Proving Temple's hypothesis for ¹Ag, ³B₃u and ¹B₃u in Li₂⁴⁺ beside two charges −1 (square, R = 0.8 bohr)

Two electrons move in the continuum around fixed point charges: Li(1), X(1), Li(2) and X(2) go round a square of side R, where R = 0.8. In atomic units Ĥ = h₁ + h₂ + 1/r₁₂, with h = −∇²/2 − 3/r_Li(1) + 1/r_X(1) − 3/r_Li(2) + 1/r_X(2). Energies omit the Coulomb energy among the centres, −4·3/0.8 + 1/1.1314 + 9/1.1314 ≈ −6.161. The point group is D2h, with Li(1) at (0.57, 0, 0), X(1) at (0, 0.57, 0), Li(2) at (−0.57, 0, 0) and X(2) at (0, −0.57, 0). In each of the sectors ¹Ag (totally symmetric), ³B₃u (transforming like x) and ¹B₃u, the levels are E₀ ≤ E₁ ≤ …, with each multiplet counted once. How much repulsion must a bound on E₁ keep for Temple's inequality to bound E₀?

Bounds are rounded outwards (lower ones and ρ down, upper ones up). Gaps and widths come from the printed numbers, and the gaps are rounded up.

For a normalized ψ of K symmetrized correlated Gaussians, λ = ⟨Ĥ⟩ is an upper bound and r = (Ĥ − λ)ψ is the residual. If λ < ρ ≤ E₁, then (Ĥ − E₀)(Ĥ − ρ) ≥ 0, which gives Temple's E₀ ≥ λ − ‖r‖²/(ρ − λ). Even with half its kinetic energy, h is certified to stay above −10.4. So with T the electrons' kinetic energy and any s > 0, Ĥ + c ≥ (T + s)/2 for c = 20.8 + s/2. Dividing the product by Ĥ + c discounts the residual's short wavelengths, and gives the weighted bound E₀ ≥ λ − μ(ρ + c)/(ρ − λ) for a certified μ ≥ 2⟨r|(T + s)⁻¹|r⟩. Both norms are rounded up far enough to cover the rounding of λ.

The states of h below −0.41 are counted by the eigenvalues above 1 of its Birman–Schwinger kernel. Expanding that in 2024 Sturmians, with a bound on the rest, shows that eigenvalue number 31 is at most 0.985, so there are only 30: 8×ag + 5×b₃u + 5×b₁u + 5×b₂u + 2×b₂g + 2×b₁g + 2×b₃g + au. Gaussian orbitals |i⟩ approximate those, and b₃u + 2×ag + b₂g + b₁g + b₁u + b₂u more, marked °, allow for correlation. Bounds on their residuals prove h ≥ Σ eᵢ|i⟩⟨i| − 0.41(1 − P), where P projects on all 37. These are the main ones used below, with their radius about the centre of |charge|, their mean inverse distance from each kind of centre (which shows where they sit) and their e:

orbital | √⟨r²⟩ | ⟨1/r_Li(1)⟩ | ⟨1/r_X(1)⟩ | e
1ag | 0.766 | 1.93 | 1.26 | −5.122
1b₃u | 0.887 | 1.96 | 1.10 | −4.075
2ag | 2.19 | 0.63 | 0.56 | −1.493
2b₃u | 2.6 | 0.57 | 0.47 | −1.204
3ag | 2.4 | 0.56 | 0.54 | −1.011
3b₃u | 5.1 | 0.29 | 0.26 | −0.611
6b₃u° | 2.1 | 1.73 | 0.86 | −0.082
9ag° | 2.2 | 1.24 | 1.00 | −0.020

Without repulsion a configuration has its bare energy, the sum of its e. A state with an electron outside P is only known to lie above −5.122 − 0.41 = −5.532, a ceiling on every bound from these orbitals. Bazley's projection restores part of the repulsion: by Cauchy–Schwarz, 1/r₁₂ is at least the operator that is (Q r₁₂ Q)⁻¹ on a set Q of configurations and 0 elsewhere, so that replacement lowers every level. A bound is set either by an eigenvalue of the matrix inside Q or by something left outside. Q starts from the lowest two configurations. Each later step adds the lowest one outside if that holds the bound down, and otherwise the one that gains most at that step. The first few give a certificate: with their bare energies D on a diagonal and a rounded matrix M ≥ Q r₁₂ Q, completing squares in D + M⁻¹ − x leaves as many negative ones as there are eigenvalues below x. That is done with the exact M⁻¹ and shown rounded, without terms under 0.0005, and rounding M and x can leave it a little below the table's row for the same configurations. The conclusions use each table's last row, and not these short certificates. Each table also shows how far below λ the two bounds on E₀ fall with that ρ, rounded up.

¹Ag has 10·11/2 (ag⊗ag) + 6·7/2 (b₃u⊗b₃u) + 6·7/2 (b₁u⊗b₁u) + 6·7/2 (b₂u⊗b₂u) + 3·4/2 (b₂g⊗b₂g) + 3·4/2 (b₁g⊗b₁g) + 2·3/2 (b₃g⊗b₃g) + 1·2/2 (au⊗au) = 134 configurations. With K = 128 (37 s), λ = −9.005129, ‖r‖² = 0.807, s = 5, c = 23.3 and μ = 3.71×10⁻⁵.

added to Q | its bare energy | ρ set by | ρ | ρ − λ | Temple gap | weighted gap
nothing |  | (1b₃u)² | −8.150 | 0.855129 | 0.944 | 0.000658
(1ag)² | −5.122 − 5.122 = −10.244 | (1b₃u)² | −8.150 | 0.855129 | 0.944 | 0.000658
(1b₃u)² | −4.075 − 4.075 = −8.150 | Q's matrix | −7.104 | 1.901129 | 0.425 | 0.000317
1b₃u 2b₃u | −4.075 − 1.204 = −5.279 | Q's matrix | −7.084 | 1.921129 | 0.421 | 0.000314
1b₃u 6b₃u° | −4.075 − 0.082 = −4.157 | Q's matrix | −7.056 | 1.949129 | 0.415 | 0.000310
1b₃u 3b₃u | −4.075 − 0.611 = −4.686 | Q's matrix | −7.039 | 1.966129 | 0.411 | 0.000307
1ag 9ag° | −5.122 − 0.020 = −5.142 | Q's matrix | −7.027 | 1.978129 | 0.408 | 0.000306
all 134 |  | Q's matrix | −6.943 | 2.062129 | 0.392 | 0.000295

Dropping the repulsion already gives ρ > λ. For the first three, with x = −7.085:

rows of M | rows of M⁻¹, to four decimals | diagonal of D + M⁻¹ − x
0.979  −0.322  −0.014 | 1.1322  0.3352  0.0371 | −2.0268
−0.322  1.113  −0.229 | 0.3352  1.0150  0.0950 | −0.0500
−0.014  −0.229  2.495 | 0.0371  0.0950  0.4097 | 2.2157

The quadratic form is about 2.216(v₃ + 0.017v₁ + 0.043v₂)² − 2.027(v₁ − 0.165v₂)² + 0.0008v₂². Outside Q nothing is below 1ag 2ag at −6.615, so E₁ ≥ −7.085, against the table's −7.084.

³B₃u has 10·6 (ag⊗b₃u) + 6·3 (b₁u⊗b₂g) + 6·3 (b₂u⊗b₁g) + 2·1 (b₃g⊗au) = 98 configurations. With K = 128 (40 s), λ = −8.387736, ‖r‖² = 0.622, s = 5, c = 23.3 and μ = 1.46×10⁻⁵.

added to Q | its bare energy | ρ set by | ρ | ρ − λ | Temple gap | weighted gap
nothing |  | 1ag 2b₃u | −6.326 | 2.061736 | 0.302 | 0.000121
1ag 1b₃u | −5.122 − 4.075 = −9.197 | 1ag 2b₃u | −6.326 | 2.061736 | 0.302 | 0.000121
1ag 2b₃u | −5.122 − 1.204 = −6.326 | Q's matrix | −5.922 | 2.465736 | 0.253 | 0.000103
1ag 6b₃u° | −5.122 − 0.082 = −5.204 | Q's matrix | −5.914 | 2.473736 | 0.252 | 0.000103
1ag 3b₃u | −5.122 − 0.611 = −5.733 | Q's matrix | −5.904 | 2.483736 | 0.251 | 0.000103
1b₃u 2ag | −4.075 − 1.493 = −5.568 | Q's matrix | −5.901 | 2.486736 | 0.251 | 0.000103
1b₃u 3ag | −4.075 − 1.011 = −5.086 | Q's matrix | −5.899 | 2.488736 | 0.250 | 0.000103
all 98 |  | Q's matrix | −5.894 | 2.493736 | 0.250 | 0.000102

Dropping the repulsion already gives ρ > λ. For the first three, with x = −5.914:

rows of M | rows of M⁻¹, to four decimals | diagonal of D + M⁻¹ − x
1.375  −0.161  −0.158 | 0.7434  0.0597  0.0796 | −2.5396
−0.161  2.496  −0.368 | 0.0597  0.4182  0.0933 | 0.0062
−0.158  −0.368  1.751 | 0.0796  0.0933  0.5979 | 1.3079

The quadratic form is about −2.540(v₁ − 0.024v₂ − 0.031v₃)² + 1.310(v₃ + 0.073v₂)² + 0.0007v₂². Outside Q nothing is below 1ag 3b₃u at −5.733, so E₁ ≥ −5.914.

¹B₃u has 10·6 (ag⊗b₃u) + 6·3 (b₁u⊗b₂g) + 6·3 (b₂u⊗b₁g) + 2·1 (b₃g⊗au) = 98 configurations. With K = 128 (38 s), λ = −7.465429, ‖r‖² = 0.658, s = 5, c = 23.3 and μ = 3.72×10⁻⁵.

added to Q | its bare energy | ρ set by | ρ | ρ − λ | Temple gap | weighted gap
nothing |  | 1ag 2b₃u | −6.326 | 1.139429 | 0.578 | 0.000555
1ag 1b₃u | −5.122 − 4.075 = −9.197 | 1ag 2b₃u | −6.326 | 1.139429 | 0.578 | 0.000555
1ag 2b₃u | −5.122 − 1.204 = −6.326 | Q's matrix | −5.911 | 1.554429 | 0.424 | 0.000417
1ag 6b₃u° | −5.122 − 0.082 = −5.204 | Q's matrix | −5.900 | 1.565429 | 0.421 | 0.000414
1ag 3b₃u | −5.122 − 0.611 = −5.733 | Q's matrix | −5.889 | 1.576429 | 0.418 | 0.000411
1b₃u 2ag | −4.075 − 1.493 = −5.568 | Q's matrix | −5.883 | 1.582429 | 0.416 | 0.000410
1b₃u 3ag | −4.075 − 1.011 = −5.086 | Q's matrix | −5.880 | 1.585429 | 0.416 | 0.000409
all 98 |  | Q's matrix | −5.873 | 1.592429 | 0.414 | 0.000408

Dropping the repulsion already gives ρ > λ. For the first three, with x = −5.9:

rows of M | rows of M⁻¹, to four decimals | diagonal of D + M⁻¹ − x
0.730  −0.181  −0.152 | 1.4341  0.1284  0.1554 | −1.8629
−0.181  2.485  −0.383 | 0.1284  0.4282  0.1068 | 0.0022
−0.152  −0.383  1.719 | 0.1554  0.1068  0.6193 | 1.3153

The quadratic form is about −1.863(v₁ − 0.069v₂ − 0.083v₃)² + 1.328(v₃ + 0.088v₂)² + 0.0007v₂². Outside Q nothing is below 1ag 3b₃u at −5.733, so E₁ ≥ −5.9.

Below, E₀ is enclosed by λ and the smallest gap. Separate Ritz calculations bound E₁ from above. The width of E₀'s enclosure is given relative to the ionization energy (the ion's ground energy, from a separate trial function, less this level's upper bound: −5.116 + 9.005 = 3.889 for ¹Ag, −5.116 + 8.387 = 3.271 for ³B₃u, −5.116 + 7.465 = 2.349 for ¹B₃u).

sector | leading configurations of E₀ → E₁ (uncertified) | E₀ | width | E₁ | E₁ − E₀
¹Ag | (1ag)² (94%) → (1b₃u)² (91%) | [−9.005424, −9.005129] | 0.0076% | [−6.943, −6.809] | [2.062, 2.197]
³B₃u | 1ag 1b₃u (over 99%) → 1ag 2b₃u (93%) | [−8.387838, −8.387736] | 0.0031% | [−5.894, −5.873] | [2.493, 2.515]
¹B₃u | 1ag 1b₃u (96%) → 1ag 2b₃u (87%) | [−7.465837, −7.465429] | 0.017% | [−5.873, −5.836] | [1.592, 1.630]

The second Ritz value of ψ's Gaussians, −6.804 in ¹Ag, −5.728 in ³B₃u and −5.750 in ¹B₃u, is above E₁ and would be a false ρ. The lowest triplet is ³B₃u, as the same methods give ³B₁u ≥ −6.193, ³Ag ≥ −6.120, ³B₂u ≥ −6.047 and at least −5.669 in every other sector.